N-representability conditions along a potential curve: starting from the π electrons of methyl vinyl ketone with its H6–C1–C2–C3 dihedral at 0°

We compare three geometries.
A. Methyl vinyl ketone (C₄H₆O, SMILES C=CC(C)=O, with its heavy atoms numbered from the left), with its H6–C1–C2–C3 dihedral at 0°. Bond lengths in Å: C1–C2 1.33; C3–O 1.21.
B. Methyl vinyl ketone, turned about its C1–C2 bond so that the dihedral H6–C1–C2–C3 is 65° (from 0°). Bond lengths in Å: C1–C2 1.33; C3–O 1.21.
C. Methyl vinyl ketone, turned about its C1–C2 bond so that the dihedral H6–C1–C2–C3 is 88° (from 0°). Bond lengths in Å: C1–C2 1.33; C3–O 1.21.

We keep 4 electrons in 4 atom-centred combinations of RHF/6-31G* orbitals, and freeze the other 34. They are 1 = p(C1), 2 = p(C2), 3 = p(C3), 4 = p(O).

H = Σ h_pq E_pq + ½ Σ (pq|rs)(E_pq E_rs − δ_qr E_ps), where E_pq = a_p†a_q + b_p†b_q, and a and b annihilate up and down electrons. Our bounds are for this finite model, defined by these rounded integrals, with h_pq = h_qp, (pq|rs) = (qp|rs) = (rs|pq) and all others zero. All energies are in millihartree. H leaves out the nuclear repulsion and the frozen electrons' energy, which change with the geometry, so only the gaps can be compared between geometries. Each integral is given at A/B/C.
h11 = −1049/−1040/−1012, h22 = −1184/−1187/−1201, h33 = −1223/−1233/−1249, h44 = −1458/−1463/−1475, h12 = −148/−123/−73, h13 = 4/2/1, h14 = −7/−6/−6, h23 = −108/−119/−125, h24 = 13/13/13, h34 = −174/−174/−173
(11|11) = 611/611/607, (11|22) = 338/335/332, (11|33) = 203/207/210, (11|44) = 180/185/187, (22|22) = 622/619/601, (22|33) = 310/314/315, (22|44) = 213/215/215, (33|33) = 648/648/648, (33|44) = 382/381/379, (44|44) = 807/804/800
(12|12) = 7/5/4, (23|23) = 4/4/4, (34|34) = 7/7/7
(11|12) = −11/−13/−13, (11|13) = 1/2/1, (11|14) = 2/3/3, (11|23) = −2/−1/0, (11|24) = 1/2/1, (11|34) = 0/0/−1, (22|12) = −12/−13/−12, (22|13) = 2/2/1, (22|14) = −1/0/0, (22|23) = −5/−4/−4, (22|24) = 5/6/6, (22|34) = −4/−5/−6, (33|12) = −3/−3/−2, (33|23) = −9/−9/−10, (33|24) = 0/1/1, (33|34) = −7/−7/−6, (44|12) = 0/1/0, (44|13) = 0/−1/−2, (44|14) = 1/2/3, (44|23) = −6/−6/−7, (44|24) = 3/4/6, (44|34) = −12/−11/−10
(12|23) = 0/1/1, (24|34) = −1/−1/−1

We want one set of conditions that bounds the energy E of the lowest singlet well at all three geometries. Which are needed where? The variational 2-RDM (two-electron reduced density matrix) lower bound, or bootstrap, is a semidefinite program. Its unknowns are the one- and two-body moments (expectation values), and it minimizes ⟨H⟩ under conditions that the true state meets. The moments that it finds, the minimizer, need not be those of any state. They can be taken real, and averaged over spin rotations. We start with the sum rules ⟨N⟩ = 4, ⟨E_pq N⟩ = 4⟨E_pq⟩ and ⟨S²⟩ = 0, and with ⟨O†O⟩ ≥ 0 for every O that removes two electrons (the P condition), adds two (Q) or moves one (G). At each step we try further conditions, going on to larger ones, up to a limit, if none gains much. We shortlist them by their results, and from that list keep the cheapest that lowers the largest gap at least half as much as the best.

For orbital 1, say, α1 = a1†a1, β1 = b1†b1, α1′ = 1 − α1, n1 = E11, m1 = 2 − n1, q1 = n1 − 1, S1 is its spin, and s1 projects on single occupation. Numbers are computed in floating point unless they are called proved. Proved bounds are rounded outwards. Unproved energies and gains can be off by 1 in their last digit, as we round them so that they add up. Working uses the printed numbers, an expectation value given without working uses the unrounded moments, and a 0 may be a small number rounded.

The upper bounds come from trial states. Their main configurations are given as the number of electrons in each orbital, with their weights rounded down.
At A, the lowest singlet eigenvector is at −3800.774, with 1111 38.9%, 1102 22.8%, 0211 9.5%, 2011 7.5%, 0202 6.8%, 2002 3.5%.
At B, the lowest singlet eigenvector is at −3765.807, with 1111 39.2%, 1102 22.8%, 0211 9.4%, 0202 7.0%, 2011 5.8%, 1120 3.2%.
At C, the lowest singlet eigenvector is at −3713.941, with 1111 39.0%, 1102 22.9%, 0211 9.8%, 0202 8.1%, 1012 3.4%, 0112 3.1%.

Step 1. P, Q and G leave gaps of 1.147, 1.672 and 2.552.

We look at A. We show a few of the moments, rounded, in units of 10⁻⁴. We mostly pick ones that differ a lot from the trial state's, or that a test below depends on.
moment | meaning | trial state | minimizer
s3 | p(C3) singly occupied | 5918 | 5960
S1·S3 | spin correlation of p(C1) and p(C3) | 103 | 225
S2·S3 | spin correlation of p(C2) and p(C3) | −362 | −528
S2·S4 | spin correlation of p(C2) and p(O) | 180 | 297
E32 | an electron from p(C2) to p(C3) | 2500 | 2590
E42 | an electron from p(C2) to p(O) | −561 | −565
E23E43 | electrons from p(C3) to p(C2) and from p(C3) to p(O) | 1069 | 1111
Against the trial state, the minimizer changes the terms of H that move no electrons by −1.65. Among the others, it saves most on moving an electron from p(C2) to p(C3) (−2.20).

To find the numbered tests, we scan thousands of simple inequalities at the minimizer, and pick a few that it breaks, favouring short ones with a large estimated gain.

Erdahl's T1 condition is ⟨O†O + OO†⟩ ≥ 0 for any sum O of products of three annihilators. The three-body terms cancel.
(1) This tests the amplitude for moving two electrons from p(C3) to p(C2) and p(O) with the T1 operators u = a3b3a4, v = a2a4b4 and w = a2a3b3, writing (u,v) for ⟨u†v + vu†⟩.
(u,u) = ⟨α3β3α4 + α3′β3′α4′⟩ = ⟨1 − α3 − β3 − α4 + α3β3 + α3α4 + β3α4⟩ = 139
(v,v) = ⟨α2α4β4 + α2′α4′β4′⟩ = ⟨1 − α2 − α4 − β4 + α2α4 + α2β4 + α4β4⟩ = 2161
(w,w) = ⟨α2α3β3 + α2′α3′β3′⟩ = ⟨1 − α2 − α3 − β3 + α2α3 + α2β3 + α3β3⟩ = 1716
(u,v) = ⟨−a2†b4†b3a3⟩ = −555
(u,w) = ⟨−a4†a2 + a4†a2α3 + a4†a2β3⟩ = −384
(v,w) = ⟨a4†b4†b3a3⟩ = 1216
For O = 14u + 3v + w, (O,O) = 196(139) + 9(2161) + 1716 + 84(−555) + 28(−384) + 6(1216) = −1667, which is impossible. The trial state gives 797.

We look at B.
moment | meaning | trial state | minimizer
s3 | p(C3) singly occupied | 5902 | 5966
S1·S3 | spin correlation of p(C1) and p(C3) | 136 | 243
S2·S3 | spin correlation of p(C2) and p(C3) | −512 | −676
E32 | an electron from p(C2) to p(C3) | 2966 | 3054
E43m3 | an electron from p(C3) to p(O), times holes in p(C3) | 5953 | 5900
Against the trial state, the minimizer changes the terms of H that move no electrons by −2.41. Among the others, it saves most on moving an electron from p(C2) to p(C3) (−2.33).

(2) This tests the amplitude for moving an electron from p(C3) to p(O) with the T1 operators u = a3b3a4, v = a3a4b4 and w = a2a3b3.
(u,u) = ⟨α3β3α4 + α3′β3′α4′⟩ = ⟨1 − α3 − β3 − α4 + α3β3 + α3α4 + β3α4⟩ = 187
(v,v) = ⟨α3α4β4 + α3′α4′β4′⟩ = ⟨1 − α3 − α4 − β4 + α3α4 + α3β4 + α4β4⟩ = 232
(w,w) = ⟨α2α3β3 + α2′α3′β3′⟩ = ⟨1 − α2 − α3 − β3 + α2α3 + α2β3 + α3β3⟩ = 1626
(u,v) = ⟨b4†b3 − b4†b3α3 − b4†b3α4⟩ = −183
(u,w) = ⟨−a4†a2 + a4†a2α3 + a4†a2β3⟩ = −428
(v,w) = ⟨−a4†b4†b3a2⟩ = 154
For O = 5u + 3v + w, (O,O) = 25(187) + 9(232) + 1626 + 30(−183) + 10(−428) + 6(154) = −457, which is impossible. The trial state gives 94.

We look at C.
moment | meaning | trial state | minimizer
q1q3 | excess electrons in p(C1) times excess electrons in p(C3) | 482 | 598
S1·S3 | spin correlation of p(C1) and p(C3) | 202 | 255
S2·S3 | spin correlation of p(C2) and p(C3) | −793 | −914
E32 | an electron from p(C2) to p(C3) | 3668 | 3729
E21n2 | an electron from p(C1) to p(C2), times electrons in p(C2) | 4914 | 4863
Against the trial state, the minimizer changes the terms of H that move no electrons by −3.55. Among the others, it saves most on moving an electron from p(C2) to p(C3) (−1.71).

T2 is like T1, but for products of a creator followed by two annihilators.
(3) This tests the amplitude for moving an electron from p(C1) to p(C3) with the T2 operators u = b1†a3a4, v = b1†a1a4 and w = b2†a2a3.
(u,u) = ⟨β1′α3α4 + β1α3′α4′⟩ = ⟨β1 − β1α3 − β1α4 + α3α4⟩ = 266
(v,v) = ⟨α1β1′α4 + α1′β1α4′⟩ = ⟨β1 − α1β1 + α1α4 − β1α4⟩ = 3002
(w,w) = ⟨α2β2′α3 + α2′β2α3′⟩ = ⟨β2 − α2β2 + α2α3 − β2α3⟩ = 2914
(u,v) = ⟨−a3†a1β1 + a3†a1α4⟩ = 810
(u,w) = ⟨a4†b2†b1a2⟩ = −423
(v,w) = 0
For O = 15u − 4v + 2w, (O,O) = 225(266) + 16(3002) + 4(2914) − 120(810) + 60(−423) − 16(0) = −3042, which is impossible. The trial state gives 937. Mixing in 3042/3979 ≈ 76% of the trial state would repair it, so alone it can close at most that much of the gap.

(4) This tests the amplitude for moving an electron from p(C2) to p(O) with the T1 operators u = a1b1a2, v = a1a2b2 and w = a1b1a4.
(u,u) = ⟨α1β1α2 + α1′β1′α2′⟩ = ⟨1 − α1 − β1 − α2 + α1β1 + α1α2 + β1α2⟩ = 266
(v,v) = ⟨α1α2β2 + α1′α2′β2′⟩ = ⟨1 − α1 − α2 − β2 + α1α2 + α1β2 + α2β2⟩ = 346
(w,w) = ⟨α1β1α4 + α1′β1′α4′⟩ = ⟨1 − α1 − β1 − α4 + α1β1 + α1α4 + β1α4⟩ = 831
(u,v) = ⟨b2†b1 − b2†b1α1 − b2†b1α2⟩ = 280
(u,w) = ⟨−a4†a2 + a4†a2α1 + a4†a2β1⟩ = 426
(v,w) = ⟨−a4†b1†b2a2⟩ = 279
For O = 6u − 3v − 2w, (O,O) = 36(266) + 9(346) + 4(831) − 36(280) − 24(426) + 12(279) = −942, which is impossible. The trial state gives 504.

Braces limit O to some orbitals. Three sets in braces give the orbitals for each of O's three factors. Doublet or quartet limits O to that spin.
A condition's cost is its number of Lagrange multipliers: one for an equation or inequality, and r(r + 1)/2 for each spin block with r rows, which makes 424 for P, Q and G. Its gain is the rise in the bound when we add it and solve again.
To search for good orbitals for a type of condition, we estimate the gains of many choices at one geometry, solve with up to three of the most promising, and list the best at that geometry. Other candidates may just take the orbitals of a numbered test. In all we solve with 13 conditions, and list 8.
condition | cost | gain at A | gain at B | gain at C | largest gap
(3) alone | 1 | 0.000 | 0.000 | 0.296 | 2.256
T1 on {1,2} | 3 | 0.000 | 0.000 | 0.000 | 2.552
quartet T2 on {1,2} | 3 | 0.000 | 0.000 | 0.000 | 2.552
T1 on {3}{2,4}{3,4} | 16 | 0.314 | 0.443 | 0.631 | 1.921
T1 on {1}{1,2}{2,4} | 16 | 0.035 | 0.121 | 0.382 | 2.170
doublet T1 on {1,2}{1,2}{2,3} | 21 | 0.321 | 0.468 | 0.587 | 1.965
(1) for every choice of orbitals | 24 | 0.200 | 0.087 | 0.000 | 2.552
(2) for every choice of orbitals | 24 | 0.225 | 0.391 | 0.420 | 2.132
We keep T1 on {3}{2,4}{3,4}, and the gaps become 0.833, 1.229 and 1.921.

Step 2. The largest gap is at C.
moment | meaning | trial state | minimizer
s4 | p(O) singly occupied | 5686 | 5734
S1·S3 | spin correlation of p(C1) and p(C3) | 202 | 286
S2·S3 | spin correlation of p(C2) and p(C3) | −793 | −917
E32 | an electron from p(C2) to p(C3) | 3668 | 3744
E32E43 | electrons from p(C2) to p(C3) and from p(C3) to p(O) | 3411 | 3500

(5) This tests the amplitude for moving an electron from p(C2) to p(C3) with the T1 operators u = a3a4b4, v = a2a4b4 and w = a2b3a4.
(u,u) = ⟨α3α4β4 + α3′α4′β4′⟩ = ⟨1 − α3 − α4 − β4 + α3α4 + α3β4 + α4β4⟩ = 343
(v,v) = ⟨α2α4β4 + α2′α4′β4′⟩ = ⟨1 − α2 − α4 − β4 + α2α4 + α2β4 + α4β4⟩ = 2336
(w,w) = ⟨α2β3α4 + α2′β3′α4′⟩ = ⟨1 − α2 − β3 − α4 + α2β3 + α2α4 + β3α4⟩ = 3126
(u,v) = ⟨−a3†a2 + a3†a2α4 + a3†a2β4⟩ = 827
(u,w) = ⟨−a3†b4†b3a2⟩ = −843
(v,w) = ⟨b4†b3 − b4†b3α2 − b4†b3α4⟩ = −1314
For O = 12u − 3v + 2w, (O,O) = 144(343) + 9(2336) + 4(3126) − 72(827) + 48(−843) − 12(−1314) = −1320, which is impossible. The trial state gives 1192. So alone it can close at most 1320/2512 ≈ 53% of the gap.

T2′ extends T2 by letting each of its two squares add its own single annihilators, on any of the same orbitals, to O.
We solve with 22 conditions, and list 10.
condition | cost | gain at A | gain at B | gain at C | largest gap
(5) alone | 1 | 0.000 | 0.000 | 0.146 | 1.775
T1 on {1,2} | 3 | 0.000 | 0.000 | 0.000 | 1.921
quartet T2 on {1,2} | 3 | 0.000 | 0.000 | 0.000 | 1.921
(5) with any coefficients | 6 | 0.096 | 0.124 | 0.159 | 1.762
quartet T1 | 10 | 0.000 | 0.000 | 0.000 | 1.921
doublet T1 on {1}{1,3}{1,4} | 10 | 0.201 | 0.279 | 0.246 | 1.675
T1 on {2,3,4} | 37 | 0.138 | 0.217 | 0.361 | 1.560
quartet T2 on {2,3,4} | 45 | 0.282 | 0.410 | 0.584 | 1.337
quartet T2 on {1,2,3,4}†{2,4}{3,4} | 78 | 0.572 | 0.901 | 1.518 | 0.403
T2′ on {1,2} | 81 | 0.000 | 0.000 | 0.000 | 1.921
We keep quartet T2 on {1,2,3,4}†{2,4}{3,4}, and the gaps become 0.261, 0.328 and 0.403.

Step 3. The largest gap is at C.
moment | meaning | trial state | minimizer
q2q4 | excess electrons in p(C2) times excess electrons in p(O) | 287 | 332
S1·S4 | spin correlation of p(C1) and p(O) | −847 | −868
S2·S3 | spin correlation of p(C2) and p(C3) | −793 | −817
E32 | an electron from p(C2) to p(C3) | 3668 | 3688
E32² | a pair from p(C2) to p(C3) | 523 | 501

We solve with 15 conditions, and list 6.
condition | cost | gain at A | gain at B | gain at C | largest gap
quartet T1 | 10 | 0.000 | 0.000 | 0.000 | 0.403
T1 on {1,2,3} | 37 | 0.022 | 0.027 | 0.041 | 0.362
quartet T2 on {1,2,3} | 45 | 0.014 | 0.015 | 0.024 | 0.379
T2′ on {1,2} | 81 | 0.000 | 0.000 | 0.000 | 0.403
T1 on {1,2,3}{1,2,3}{2,3,4} | 163 | 0.201 | 0.266 | 0.332 | 0.071
quartet T2 on {1,2,3}†{1,2,3}{2,3,4} | 171 | 0.201 | 0.266 | 0.332 | 0.071
We keep T1 on {1,2,3}{1,2,3}{2,3,4}, and the gaps become 0.060, 0.062 and 0.071.

The non-parallelity error, the largest gap less the smallest, has gone from 1.405 to 0.011. For comparison, P, Q and G would leave 0.025, 0.030 and 0.031 with all of T1 at a cost of 220, or 0.000, 0.000 and 0.000 with all of T2′ at a cost of 2928.

For the conditions that we kept, the Lagrange multipliers write H as a constant plus terms with nonnegative expectation values (a sum-of-squares certificate, too long to print). Rounding them and the trial states, checking in exact arithmetic and rounding the result outwards proves −3800.834 ≤ E(A) ≤ −3800.773, −3765.869 ≤ E(B) ≤ −3765.806 and −3714.013 ≤ E(C) ≤ −3713.941.
Evaluating the certificate in the trial state shows where the remaining gap at C is, rounded so as to add up: 0.008 in P, 0.013 in Q, 0.042 in G, 0.002 in quartet T2 on {1,2,3,4}†{2,4}{3,4} and 0.006 in T1 on {1,2,3}{1,2,3}{2,3,4}. The other condition has under 0.001.